Casimir bounds for a Heisenberg magnet on a star with six arms

Site i has spin sᵢ and spin vector Sᵢ (ħ = 1). Enclose the lowest eigenvalue E₀ of
  (a) H = S₁·S₂ + S₁·S₃ + S₁·S₄ + S₁·S₅ + S₁·S₆ + S₁·S₇, with all spins 1
  (b) H = S₁·S₂ + S₁·S₃ + S₁·S₄ + S₁·S₅ + S₁·S₆ + S₁·S₇, with spin 1/2 on site 1; 3/2 on sites 2, 3, 4, 5, 6 and 7
  (c) H = S₁·S₂ + S₁·S₃ + S₁·S₄ + S₁·S₅ + S₁·S₆ + S₁·S₇, with all spins 3/2
  (d) H = S₁·S₂ + S₁·S₃ + S₁·S₄ + S₁·S₅ + S₁·S₆ + S₁·S₇, with all spins 1/2

Bounds are rounded outwards (lower ones down, upper ones up). Percentages come from the rounded numbers as printed.

(a) Giving each term its own lowest eigenvalue, E₀ ≥ −12. Larger blocks can do better, and the addition of angular momenta solves some of them.

If the spins of two groups of sites add up to p ≥ q, the scalar product of their spin vectors is at least −q(p + 1). Allowing stars (a site with some of its neighbours), write H as the sum of the left sides in
  S₁·(S₂ + S₃ + S₄ + S₅ + S₆ + S₇) ≥ −1·7 = −7
So E₀ ≥ −7.

For an upper bound, take the state with
  S₁ᶻ = −1, S₂ᶻ = S₃ᶻ = S₄ᶻ = S₅ᶻ = S₆ᶻ = S₇ᶻ = 1
A bond between separate factors of the state gives ⟨Sᵢᶻ⟩⟨Sⱼᶻ⟩. This gives ⟨H⟩ = −1 − 1 − 1 − 1 − 1 − 1 = −6.

Hence −7 ≤ E₀ ≤ −6, a gap of 17% of the trial energy's depth below the spectrum's mean (at 0). Numerically (uncertified) E₀ ≈ −7.0000, so the upper bound has all of the slack.

(b) Term by term, E₀ ≥ −15/2.

Allowing stars, write H as the sum of the left sides in
  S₁·(S₂ + S₃ + S₄ + S₅ + S₆ + S₇) ≥ −(1/2)·10 = −5
So E₀ ≥ −5.

For an upper bound, take the state with
  S₂ + S₄ + S₅ + S₇ (spin 6) and S₁ coupled to spin 11/2 up, with scalar product −7/2 and ⟨S₁ᶻ⟩ = −11/26, ⟨S₂ᶻ⟩ = ⟨S₄ᶻ⟩ = ⟨S₅ᶻ⟩ = ⟨S₇ᶻ⟩ = 77/52
  S₃ᶻ = S₆ᶻ = 3/2
In a group of sites at its largest spin p, Sᵢ acts as sᵢ/p times the group's spin, and an inner bond gives sᵢsⱼ. The moments follow from a rule: if spins p and q are coupled to total spin S with Sᶻ = S, the first has the mean z component [S(S+1) + p(p+1) − q(q+1)]/(2S + 2). This gives ⟨H⟩ = −7/8 + (−11/26)·(3/2) − 7/8 − 7/8 + (−11/26)·(3/2) − 7/8 = −62/13 ≤ −4.7692.

Hence −5 ≤ E₀ ≤ −4.7692, a gap of 4.8% of the trial energy's depth below the spectrum's mean (at 0). Numerically E₀ ≈ −5.0000, so the upper bound has all of the slack.

(c) Term by term, E₀ ≥ −45/2.

Allowing stars, write H as the sum of the left sides in
  S₁·(S₂ + S₃ + S₄ + S₅ + S₆ + S₇) ≥ −(3/2)·10 = −15
So E₀ ≥ −15.

For an upper bound, take the state with
  S₃ + S₄ + S₅ + S₇ (spin 6) and S₁ coupled to spin 9/2 down, with scalar product −21/2 and ⟨S₁ᶻ⟩ = 27/22, ⟨S₃ᶻ⟩ = ⟨S₄ᶻ⟩ = ⟨S₅ᶻ⟩ = ⟨S₇ᶻ⟩ = −63/44
  S₂ᶻ = S₆ᶻ = −3/2
This gives ⟨H⟩ = (27/22)·(−3/2) − 21/8 − 21/8 − 21/8 + (27/22)·(−3/2) − 21/8 = −156/11 ≤ −14.1818.

Hence −15 ≤ E₀ ≤ −14.1818, a gap of 5.8% of the trial energy's depth below the spectrum's mean (at 0). Numerically E₀ ≈ −15.0000, so the upper bound has all of the slack.

(d) Term by term, E₀ ≥ −9/2.

Allowing stars, write H as the sum of the left sides in
  S₁·(S₂ + S₃ + S₄ + S₅ + S₆ + S₇) ≥ −(1/2)·4 = −2
So E₀ ≥ −2.

For an upper bound, take the state with
  S₂ + S₄ + S₅ + S₆ + S₇ (spin 5/2) and S₁ coupled to spin 2 up, with scalar product −7/4 and ⟨S₁ᶻ⟩ = −1/3, ⟨S₂ᶻ⟩ = ⟨S₄ᶻ⟩ = ⟨S₅ᶻ⟩ = ⟨S₆ᶻ⟩ = ⟨S₇ᶻ⟩ = 7/15
  S₃ᶻ = 1/2
This gives ⟨H⟩ = −7/20 + (−1/3)·(1/2) − 7/20 − 7/20 − 7/20 − 7/20 = −23/12 ≤ −1.9166.

Hence −2 ≤ E₀ ≤ −1.9166, a gap of 4.4% of the trial energy's depth below the spectrum's mean (at 0). Numerically E₀ ≈ −2.0000, so the upper bound has all of the slack.